From DQG towards DQG+T1+T2, one inequality at a time: H₂NCO with its O–C–N–H1 dihedral at 140°, (5e, 4o)

The model geometry is planar Cs, with these bond lengths in Å: C–O 1.19; C–N 1.34; N–H1 1.01; N–H2 1.01. Angles: O–C–N 130°, H1–N–C 120°, H2–N–C 121°. Dihedral: H1–N–C–O 180°. From there the two halves turn rigidly about C–N, until the dihedral O–C–N–H1 is 140°. H is the Coulomb Hamiltonian of 5 electrons in the 4 natural orbitals of a doublet CASSCF/cc-pVDZ solution, with 9 inner orbitals kept full. This finite model is defined by its integrals in double precision, and its lower bounds say nothing about the continuum.

Orbitals (main atomic weights):
1: π(C–O); O 2p 72%, C 2p 20%
2: π(C–O); O 2p 71%, C 2p 26%
3: π*(C–O); C 2p 46%, O 2p 24%
4: π*(C–O); C 2p 61%, O 2p 27%

The determinant Φ with occupations |2210⟩ and unpaired spins up lies at −168.3033 hartree. E is H's lowest doublet eigenvalue, in millihartree (mEh) from there, and −E will be called the correlation energy. Starting from the DQG lower bound, how much does each short violated inequality of type T1 or T2 buy?

Energy bounds are rounded outwards (lower ones down, upper ones up). The gaps and percentages that follow come from the printed numbers, and are rounded up where marked ≤.

⟨H⟩ is linear in the one- and two-electron density matrices (the moments), so its minimum under conditions that every state obeys is a lower bound, here certified in interval arithmetic. The minimizing moments are called the optimum. With annihilators a, occupations n = a†a and their total N, ⟨B†B⟩ ≥ 0 for any linear combination B of monomials aa (D), a†a† (Q) or a†a (G). For aaa (T1) or a†aa (T2), the three-electron terms cancel in ⟨B†B + BB†⟩ ≥ 0. With S_z = S = 1/2, the sum rules are ⟨X(N↑ − 3)⟩ = ⟨X(N↓ − 2)⟩ = ⟨XS₊⟩ = 0 for X = 1 or a†a.

Full CI (20 doublet functions) gives a state Ψ with the leading weights |2210⟩ 0.959, |2012⟩ 0.019, |1121⟩ 0.017, |2111⟩ 0.0017, |1022⟩ 0.0013, |0212⟩ 0.00047 and occupations 1.980, 1.940, 1.018, 0.062. Ψ proves E ≤ −44.6470 and is numerically exact, so a lower bound's gap to that is its own slack. DQG gives E ≥ −45.212, a gap of 1.3% of the correlation energy, and DQG+T1+T2 gives E ≥ −44.6471 (≤ 0.00023%, in 0.2 s). Each step below finds a few monomials that expose a violation in the last optimum, imposes the condition on all their combinations (a small block of its matrix), and minimizes again. Progress is given as a share of the way from DQG to DQG+T1+T2. Moments are uncertified, and those of the DQG optimum include the occupations 1.979, 1.938, 1.019, 0.064.

Step 1. The optimum violates T1 on orbitals 1, 2 [π(C–O)] and 3, 4 [π*(C–O)]. Take B₁ = a₂↓a₂↑a₁↓, B₂ = a₄↑a₃↓a₂↓ and B₃ = a₄↓a₃↓a₂↑ (braces are anticommutators).
rounded mean of | Ψ | DQG
{B₁†, B₁} = n₁↓n₂↑n₂↓ + (1−n₁↓)(1−n₂↑)(1−n₂↓) = 1 − n₁↓ − n₂↑ − n₂↓ + n₁↓n₂↑ + n₁↓n₂↓ + n₂↑n₂↓ | 0.9606 | 0.9594
{B₂†, B₂} = n₂↓n₃↓n₄↑ + (1−n₂↓)(1−n₃↓)(1−n₄↑) | 0.0108 | 0.0114
{B₃†, B₃} = n₂↑n₃↓n₄↓ + (1−n₂↑)(1−n₃↓)(1−n₄↓) | 0.0064 | 0.0065
{B₁†, B₂} = [n₂↓ + (1−n₂↓)]a†₁↓a†₂↑a₄↑a₃↓ = a†₁↓a†₂↑a₄↑a₃↓ | 0.1012 | 0.1053
{B₁†, B₃} = −[n₂↑ + (1−n₂↑)]a†₁↓a†₂↓a₄↓a₃↓ = −a†₁↓a†₂↓a₄↓a₃↓ | −0.0746 | −0.0790
{B₂†, B₃} = [n₃↓ + (1−n₃↓)]a†₂↓a†₄↑a₄↓a₂↑ = a†₂↓a†₄↑a₄↓a₂↑ | −0.0077 | −0.0080
For B = B₁ − 6B₂ + 5B₃, the last column gives ⟨B†B + BB†⟩ = 0.9594 + 36×0.0114 + 25×0.0065 − 12×0.1053 − 10×0.0790 + 60×0.0080 = −0.0413, against 0.0110 in Ψ. Then E ≥ −45.007, up by 0.205, and 36% of the way.

Step 2. The optimum violates T1 on orbitals 1, 2 [π(C–O)] and 3, 4 [π*(C–O)]. Take B₁ = a₂↓a₂↑a₁↓, B₂ = a₄↓a₂↑a₁↓ and B₃ = a₄↓a₃↓a₂↑.
rounded mean of | Ψ | after step 1
{B₁†, B₁} = n₁↓n₂↑n₂↓ + (1−n₁↓)(1−n₂↑)(1−n₂↓) = 1 − n₁↓ − n₂↑ − n₂↓ + n₁↓n₂↑ + n₁↓n₂↓ + n₂↑n₂↓ | 0.9606 | 0.9599
{B₂†, B₂} = n₁↓n₂↑n₄↓ + (1−n₁↓)(1−n₂↑)(1−n₄↓) | 0.0108 | 0.0113
{B₃†, B₃} = n₂↑n₃↓n₄↓ + (1−n₂↑)(1−n₃↓)(1−n₄↓) | 0.0064 | 0.0065
{B₁†, B₂} = [n₁↓n₂↑ − (1−n₁↓)(1−n₂↑)]a†₂↓a₄↓ = −(1 − n₁↓ − n₂↑)a†₂↓a₄↓ | 0.0081 | 0.0000
{B₁†, B₃} = −[n₂↑ + (1−n₂↑)]a†₁↓a†₂↓a₄↓a₃↓ = −a†₁↓a†₂↓a₄↓a₃↓ | −0.0746 | −0.0769
{B₂†, B₃} = −[n₂↑n₄↓ − (1−n₂↑)(1−n₄↓)]a†₁↓a₃↓ = (1 − n₂↑ − n₄↓)a†₁↓a₃↓ | −0.0031 | −0.0036
For B = B₁ + 3B₂ + 11B₃, the last column gives ⟨B†B + BB†⟩ = 0.9599 + 9×0.0113 + 121×0.0065 + 6×0.0000 − 22×0.0769 − 66×0.0036 = −0.0813, against 0.0350 in Ψ. Then E ≥ −44.948, up by 0.059, and 47% of the way.

Step 3. The optimum violates T1 on orbitals 1, 2 [π(C–O)] and 4 [π*(C–O)]. Take B₁ = a₂↓a₂↑a₁↓ and B₂ = a₄↓a₄↑a₁↓.
rounded mean of | Ψ | after step 2
{B₁†, B₁} = n₁↓n₂↑n₂↓ + (1−n₁↓)(1−n₂↑)(1−n₂↓) = 1 − n₁↓ − n₂↑ − n₂↓ + n₁↓n₂↑ + n₁↓n₂↓ + n₂↑n₂↓ | 0.9606 | 0.9601
{B₂†, B₂} = n₁↓n₄↑n₄↓ + (1−n₁↓)(1−n₄↑)(1−n₄↓) | 0.0195 | 0.0194
{B₁†, B₂} = [n₁↓ + (1−n₁↓)]a†₂↑a†₂↓a₄↓a₄↑ = a†₂↑a†₂↓a₄↓a₄↑ | −0.1360 | −0.1377
In the last column the cross term's size exceeds the Cauchy–Schwarz limit √(0.9601×0.0194) = 0.1365. For B = B₁ + 7B₂, ⟨B†B + BB†⟩ = 0.9601 + 49×0.0194 − 14×0.1377 = −0.0171, against 0.0121 in Ψ. Then E ≥ −44.924, up by 0.024, and 51% of the way.

Step 4. The optimum violates T1 on orbitals 1, 2 [π(C–O)] and 4 [π*(C–O)]. Take B₁ = a₂↓a₂↑a₁↓, B₂ = a₄↓a₄↑a₁↓ and B₃ = a₄↑a₂↓a₁↓.
rounded mean of | Ψ | after step 3
{B₁†, B₁} = n₁↓n₂↑n₂↓ + (1−n₁↓)(1−n₂↑)(1−n₂↓) = 1 − n₁↓ − n₂↑ − n₂↓ + n₁↓n₂↑ + n₁↓n₂↓ + n₂↑n₂↓ | 0.9606 | 0.9598
{B₂†, B₂} = n₁↓n₄↑n₄↓ + (1−n₁↓)(1−n₄↑)(1−n₄↓) | 0.0195 | 0.0196
{B₃†, B₃} = n₁↓n₂↓n₄↑ + (1−n₁↓)(1−n₂↓)(1−n₄↑) | 0.0064 | 0.0068
{B₁†, B₂} = [n₁↓ + (1−n₁↓)]a†₂↑a†₂↓a₄↓a₄↑ = a†₂↑a†₂↓a₄↓a₄↑ | −0.1360 | −0.1371
{B₁†, B₃} = −[n₁↓n₂↓ − (1−n₁↓)(1−n₂↓)]a†₂↑a₄↑ = (1 − n₁↓ − n₂↓)a†₂↑a₄↑ | 0.0236 | 0.0263
{B₂†, B₃} = −[n₁↓n₄↑ − (1−n₁↓)(1−n₄↑)]a†₄↓a₂↓ = (1 − n₁↓ − n₄↑)a†₄↓a₂↓ | −0.0024 | −0.0020
For B = B₁ + 7B₂ − 2B₃, the last column gives ⟨B†B + BB†⟩ = 0.9598 + 49×0.0196 + 4×0.0068 − 14×0.1371 − 4×0.0263 + 28×0.0020 = −0.0212, against 0.0105 in Ψ. Then E ≥ −44.889, up by 0.035, and 57% of the way.

Step 5. The optimum violates T1 on orbitals 1, 2 [π(C–O)] and 3, 4 [π*(C–O)]. Take B₁ = a₂↓a₂↑a₁↓, B₂ = a₄↓a₄↑a₁↓, B₃ = a₄↓a₃↓a₂↑ and B₄ = a₄↑a₂↓a₁↓, with {B₃†, B₄} = 0.
rounded mean of | Ψ | after step 4
{B₁†, B₁} = n₁↓n₂↑n₂↓ + (1−n₁↓)(1−n₂↑)(1−n₂↓) = 1 − n₁↓ − n₂↑ − n₂↓ + n₁↓n₂↑ + n₁↓n₂↓ + n₂↑n₂↓ | 0.96059 | 0.95991
{B₂†, B₂} = n₁↓n₄↑n₄↓ + (1−n₁↓)(1−n₄↑)(1−n₄↓) | 0.01954 | 0.01985
{B₃†, B₃} = n₂↑n₃↓n₄↓ + (1−n₂↑)(1−n₃↓)(1−n₄↓) | 0.00638 | 0.00667
{B₄†, B₄} = n₁↓n₂↓n₄↑ + (1−n₁↓)(1−n₂↓)(1−n₄↑) | 0.00638 | 0.00665
{B₁†, B₂} = [n₁↓ + (1−n₁↓)]a†₂↑a†₂↓a₄↓a₄↑ = a†₂↑a†₂↓a₄↓a₄↑ | −0.13602 | −0.13756
{B₁†, B₃} = −[n₂↑ + (1−n₂↑)]a†₁↓a†₂↓a₄↓a₃↓ = −a†₁↓a†₂↓a₄↓a₃↓ | −0.07461 | −0.07598
{B₁†, B₄} = −[n₁↓n₂↓ − (1−n₁↓)(1−n₂↓)]a†₂↑a₄↑ = (1 − n₁↓ − n₂↓)a†₂↑a₄↑ | 0.02361 | 0.02754
{B₂†, B₃} = [n₄↓ + (1−n₄↓)]a†₁↓a†₄↑a₃↓a₂↑ = a†₁↓a†₄↑a₃↓a₂↑ | 0.01087 | 0.01076
{B₂†, B₄} = −[n₁↓n₄↑ − (1−n₁↓)(1−n₄↑)]a†₄↓a₂↓ = (1 − n₁↓ − n₄↑)a†₄↓a₂↓ | −0.00239 | −0.00303
For B = B₁ + 4B₂ + 4B₃ − 2B₄, the last column gives ⟨B†B + BB†⟩ = 0.95991 + 16×0.01985 + 16×0.00667 + 4×0.00665 − 8×0.13756 − 8×0.07598 − 4×0.02754 + 32×0.01076 + 16×0.00303 = −0.01485, against 0.00743 in Ψ. Then E ≥ −44.758, up by 0.131, and 80% of the way.

Step 6. The optimum violates T1 on orbitals 1, 2 [π(C–O)] and 3, 4 [π*(C–O)]. Take B₁ = a₄↓a₄↑a₃↓, B₂ = a₃↓a₂↓a₂↑ and B₃ = a₄↓a₂↑a₁↓.
rounded mean of | Ψ | after step 5
{B₁†, B₁} = n₃↓n₄↑n₄↓ + (1−n₃↓)(1−n₄↑)(1−n₄↓) = 1 − n₃↓ − n₄↑ − n₄↓ + n₃↓n₄↑ + n₃↓n₄↓ + n₄↑n₄↓ | 0.96059 | 0.96045
{B₂†, B₂} = n₂↑n₂↓n₃↓ + (1−n₂↑)(1−n₂↓)(1−n₃↓) | 0.01945 | 0.01980
{B₃†, B₃} = n₁↓n₂↑n₄↓ + (1−n₁↓)(1−n₂↑)(1−n₄↓) | 0.01085 | 0.01083
{B₁†, B₂} = [n₃↓ + (1−n₃↓)]a†₄↑a†₄↓a₂↓a₂↑ = a†₄↑a†₄↓a₂↓a₂↑ | −0.13602 | −0.13703
{B₁†, B₃} = [n₄↓ + (1−n₄↓)]a†₃↓a†₄↑a₂↑a₁↓ = a†₃↓a†₄↑a₂↑a₁↓ | 0.10120 | 0.10169
{B₂†, B₃} = −[n₂↑ + (1−n₂↑)]a†₂↓a†₃↓a₄↓a₁↓ = −a†₂↓a†₃↓a₄↓a₁↓ | −0.01428 | −0.01392
For B = 2B₁ + 8B₂ − 9B₃, the last column gives ⟨B†B + BB†⟩ = 4×0.96045 + 64×0.01980 + 81×0.01083 − 32×0.13703 − 36×0.10169 + 144×0.01392 = −0.05509, against 0.02649 in Ψ. Then E ≥ −44.739, up by 0.019, and 84% of the way.

Step 7. The optimum violates T1 on orbitals 1, 2 [π(C–O)] and 3, 4 [π*(C–O)]. Take B₁ = a₄↓a₄↑a₃↓, B₂ = a₄↓a₃↑a₁↓, B₃ = a₃↓a₂↓a₂↑ and B₄ = a₄↓a₂↑a₁↓, with {B₂†, B₃} = 0.
rounded mean of | Ψ | after step 6
{B₁†, B₁} = n₃↓n₄↑n₄↓ + (1−n₃↓)(1−n₄↑)(1−n₄↓) = 1 − n₃↓ − n₄↑ − n₄↓ + n₃↓n₄↑ + n₃↓n₄↓ + n₄↑n₄↓ | 0.96059 | 0.96041
{B₂†, B₂} = n₁↓n₃↑n₄↓ + (1−n₁↓)(1−n₃↑)(1−n₄↓) | 0.01955 | 0.01963
{B₃†, B₃} = n₂↑n₂↓n₃↓ + (1−n₂↑)(1−n₂↓)(1−n₃↓) | 0.01945 | 0.01960
{B₄†, B₄} = n₁↓n₂↑n₄↓ + (1−n₁↓)(1−n₂↑)(1−n₄↓) | 0.01085 | 0.01079
{B₁†, B₂} = [n₄↓ + (1−n₄↓)]a†₃↓a†₄↑a₃↑a₁↓ = a†₃↓a†₄↑a₃↑a₁↓ | 0.00511 | 0.01033
{B₁†, B₃} = [n₃↓ + (1−n₃↓)]a†₄↑a†₄↓a₂↓a₂↑ = a†₄↑a†₄↓a₂↓a₂↑ | −0.13602 | −0.13640
{B₁†, B₄} = [n₄↓ + (1−n₄↓)]a†₃↓a†₄↑a₂↑a₁↓ = a†₃↓a†₄↑a₂↑a₁↓ | 0.10120 | 0.10116
{B₂†, B₄} = [n₁↓n₄↓ − (1−n₁↓)(1−n₄↓)]a†₃↑a₂↑ = −(1 − n₁↓ − n₄↓)a†₃↑a₂↑ | −0.00090 | −0.00082
{B₃†, B₄} = −[n₂↑ + (1−n₂↑)]a†₂↓a†₃↓a₄↓a₁↓ = −a†₂↓a†₃↓a₄↓a₁↓ | −0.01428 | −0.01419
For B = 2B₁ − B₂ + 7B₃ − 9B₄, the last column gives ⟨B†B + BB†⟩ = 4×0.96041 + 0.01963 + 49×0.01960 + 81×0.01079 − 4×0.01033 − 28×0.13640 − 36×0.10116 − 18×0.00082 + 126×0.01419 = −0.03344, against 0.00469 in Ψ. Then E ≥ −44.695, up by 0.044, and 92% of the way.

Step 8. The optimum violates T1 on orbitals 1, 2 [π(C–O)] and 3, 4 [π*(C–O)]. Take B₁ = a₃↓a₂↓a₂↑, B₂ = a₄↓a₃↑a₂↓ and B₃ = a₄↓a₂↓a₁↑.
rounded mean of | Ψ | after step 7
{B₁†, B₁} = n₂↑n₂↓n₃↓ + (1−n₂↑)(1−n₂↓)(1−n₃↓) = 1 − n₂↑ − n₂↓ − n₃↓ + n₂↑n₂↓ + n₂↑n₃↓ + n₂↓n₃↓ | 0.019451 | 0.019517
{B₂†, B₂} = n₂↓n₃↑n₄↓ + (1−n₂↓)(1−n₃↑)(1−n₄↓) | 0.001586 | 0.001624
{B₃†, B₃} = n₁↑n₂↓n₄↓ + (1−n₁↑)(1−n₂↓)(1−n₄↓) | 0.001065 | 0.000952
{B₁†, B₂} = −[n₂↓ + (1−n₂↓)]a†₂↑a†₃↓a₄↓a₃↑ = −a†₂↑a†₃↓a₄↓a₃↑ | −0.004646 | −0.004816
{B₁†, B₃} = [n₂↓ + (1−n₂↓)]a†₂↑a†₃↓a₄↓a₁↑ = a†₂↑a†₃↓a₄↓a₁↑ | 0.003608 | 0.003540
{B₂†, B₃} = −[n₂↓n₄↓ − (1−n₂↓)(1−n₄↓)]a†₃↑a₁↑ = (1 − n₂↓ − n₄↓)a†₃↑a₁↑ | −0.000441 | −0.000443
For B = 2B₁ + 4B₂ − 5B₃, the last column gives ⟨B†B + BB†⟩ = 4×0.019517 + 16×0.001624 + 25×0.000952 − 16×0.004816 − 20×0.003540 + 40×0.000443 = −0.002284, against 0.000949 in Ψ. Then E ≥ −44.691, up by 0.004, and 92% of the way.

Some later steps, taken in the same way:
step | type | the block's lowest eigenvalue | E ≥ | of the way | gap over −E
10 | T1 | −0.000068 | −44.678 | 95% | 0.069%
15 | T1 | −0.000024 | −44.668 | 96% | 0.047%
20 | T1 | −0.000009 | −44.663 | 97% | 0.036%
22 | T1 | −0.000003 | −44.663 | 97% | 0.036%

At step 10, withdrawing the block of step 1, 2, 3, 4, 5, 6, 7 or 8 would cost under 0.001, under 0.001, under 0.001, under 0.001, 0.122, under 0.001, 0.027 or 0.006 mEh. After step 22 the search finds nothing more to add. After step 22, the whole matrices still have an eigenvalue of −0.00013 in T1 and −0.00018 in T2.